A sum of squares for a cluster–Ising model on an infinite chain with bonds up to third neighbours

Each site has a spin ½ with Pauli matrices X, Y, Z, and a string is a product of these. H is the sum of h over all shifts of the site numbers. Enclose the ground-state energy per site, e₀, for
  (a) h = −2Z₁Z₂Z₃X₄Z₅Z₆Z₇ + Y₁Y₂ − 3Y₁Y₃ − 3Y₁Y₄
  (b) h = −Z₁Z₂Z₃X₄Z₅Z₆Z₇ − 2Z₁Z₂ − 3Z₁Z₃ − 3Z₁Z₄
  (c) h = −Z₁Z₂Z₃X₄Z₅Z₆Z₇ − Y₁Y₂ − Y₁Y₃ − 2Y₁Y₄

Bounds are rounded outwards (lower ones down, upper ones up). Percentages come from the rounded numbers as printed.

(a) Giving each term its own lowest eigenvalue, e₀ ≥ −9. The aim is to write the energy as a constant plus squares A†A, whose means cannot be negative. H is unchanged by shifts. Average the ground state over them, and write ≃ between operators that then have equal means. In A†A, two strings with real coefficients leave a cross term only if they commute, and a relative factor i reverses that. Take
  A₁ = 6 − 2Z₁Z₂Z₃X₄Z₅Z₆Z₇ − 3Y₅Y₈ − 3Y₆Y₈
    A₁² = 58 − 24Z₁Z₂Z₃X₄Z₅Z₆Z₇ − 36Y₅Y₈ − 36Y₆Y₈ + 18Y₅Y₆ ≃ 58 − 24Z₁Z₂Z₃X₄Z₅Z₆Z₇ − 36Y₁Y₄ − 36Y₁Y₃ + 18Y₁Y₂
Let W = A₁², and compare it with the energy term by term:
operator | coefficient in W | in 12h
Z₁Z₂Z₃X₄Z₅Z₆Z₇ | −24 | −24
Y₁Y₂ | 18 | 12
Y₁Y₃ | −36 | −36
Y₁Y₄ | −36 | −36
1 | 58 | 0
So 12h ≃ W − 58 − 6Y₁Y₂. As ⟨W⟩ ≥ 0 and no string's mean exceeds 1 in size, e₀ ≥ (−58 − 6)/12 = −16/3 ≥ −5.3334.

For an upper bound, take the uniform mixture with Y₂Y₄ = Y₂Y₅ = 1, repeated every two sites. Only products of the fixed strings have nonzero means, so ⟨Z₁Z₂Z₃X₄Z₅Z₆Z₇⟩ = ⟨Z₂Z₃Z₄X₅Z₆Z₇Z₈⟩ = 0, ⟨Y₁Y₂⟩ = ⟨Y₁Y₃⟩ = ⟨Y₁Y₄⟩ = ⟨Y₂Y₃⟩ = 1. The terms of h and of its shift by 1 give e₀ ≤ [1 − 3 − 3 + 1 − 3 − 3]/2 = −5.

Hence −5.3334 ≤ e₀ ≤ −5, a gap of 6.7% of the trial energy's depth below the spectrum's mean (at 0). A ring of 12 sites gives −5.072 (uncertified).

(b) Term by term, e₀ ≥ −9. Average as before. Take
  A₁ = 3Z₁Z₃ + 3Z₂Z₃ − 9Z₃Z₄ + 3Z₃Z₅ + iZ₁Z₂Y₄Z₅Z₆Z₇
    A₁†A₁ = 109 + 18Z₁Z₂ − 54Z₁Z₄ + 18Z₁Z₅ − 54Z₂Z₄ + 18Z₂Z₅ − 54Z₄Z₅ − 18Z₁Z₂Z₃X₄Z₅Z₆Z₇ ≃ 109 − 36Z₁Z₂ − 36Z₁Z₄ + 18Z₁Z₅ − 54Z₁Z₃ − 18Z₁Z₂Z₃X₄Z₅Z₆Z₇
Let W = A₁†A₁:
operator | in W | in 18h
Z₁Z₂Z₃X₄Z₅Z₆Z₇ | −18 | −18
Z₁Z₂ | −36 | −36
Z₁Z₃ | −54 | −54
Z₁Z₄ | −36 | −54
Z₁Z₅ | 18 | 0
1 | 109 | 0
So 18h ≃ W − 109 − 18Z₁Z₄ − 18Z₁Z₅. Thus e₀ ≥ (−109 − 18 − 18)/18 = −145/18 ≥ −8.0556.

For an upper bound, take the uniform mixture with Z₂Z₄ = Z₂Z₅ = 1, repeated every two sites. Then ⟨Z₁Z₂Z₃X₄Z₅Z₆Z₇⟩ = ⟨Z₂Z₃Z₄X₅Z₆Z₇Z₈⟩ = 0, ⟨Z₁Z₂⟩ = ⟨Z₁Z₃⟩ = ⟨Z₁Z₄⟩ = ⟨Z₂Z₃⟩ = 1. The terms of h and of its shift by 1 give e₀ ≤ [−2 − 3 − 3 − 2 − 3 − 3]/2 = −8.

Hence −8.0556 ≤ e₀ ≤ −8, a gap of 0.70% of the trial energy's depth below the spectrum's mean (at 0). A ring of 12 sites gives −8.031.

(c) Term by term, e₀ ≥ −5. Average as before. Take
  A₁ = 10 − 3Y₁Y₂ − 3Y₁Y₃ − 4Y₁Y₄ − 2Z₂Z₃Z₄X₅Z₆Z₇Z₈
    A₁² = 138 − 60Y₁Y₂ − 60Y₁Y₃ − 80Y₁Y₄ − 40Z₂Z₃Z₄X₅Z₆Z₇Z₈ + 18Y₂Y₃ + 24Y₂Y₄ + 24Y₃Y₄ ≃ 138 − 18Y₁Y₂ − 36Y₁Y₃ − 80Y₁Y₄ − 40Z₁Z₂Z₃X₄Z₅Z₆Z₇
Let W = A₁²:
operator | in W | in 40h
Z₁Z₂Z₃X₄Z₅Z₆Z₇ | −40 | −40
Y₁Y₂ | −18 | −40
Y₁Y₃ | −36 | −40
Y₁Y₄ | −80 | −80
1 | 138 | 0
So 40h ≃ W − 138 − 22Y₁Y₂ − 4Y₁Y₃. Thus e₀ ≥ (−138 − 22 − 4)/40 = −41/10 = −4.1.

For an upper bound, take these blocks side by side (unnormalized, with Z = 1 on ↑), repeated every two sites:
  |↑⟩ − i|↓⟩ on site 1, with ⟨X₁⟩ = ⟨Z₁⟩ = 0, ⟨Y₁⟩ = −1
  |↑⟩ − i|↓⟩ on site 2, with ⟨X₂⟩ = ⟨Z₂⟩ = 0, ⟨Y₂⟩ = −1
A term's mean is the product of its parts' means in the blocks. The terms of h and of its shift by 1 give e₀ ≤ [−(−1)·(−1) − (−1)·(−1) − 2·(−1)·(−1) − (−1)·(−1) − (−1)·(−1) − 2·(−1)·(−1)]/2 = −4.

Hence −4.1 ≤ e₀ ≤ −4, a gap of 2.5% of the trial energy's depth below the spectrum's mean (at 0). A ring of 12 sites gives −4.028.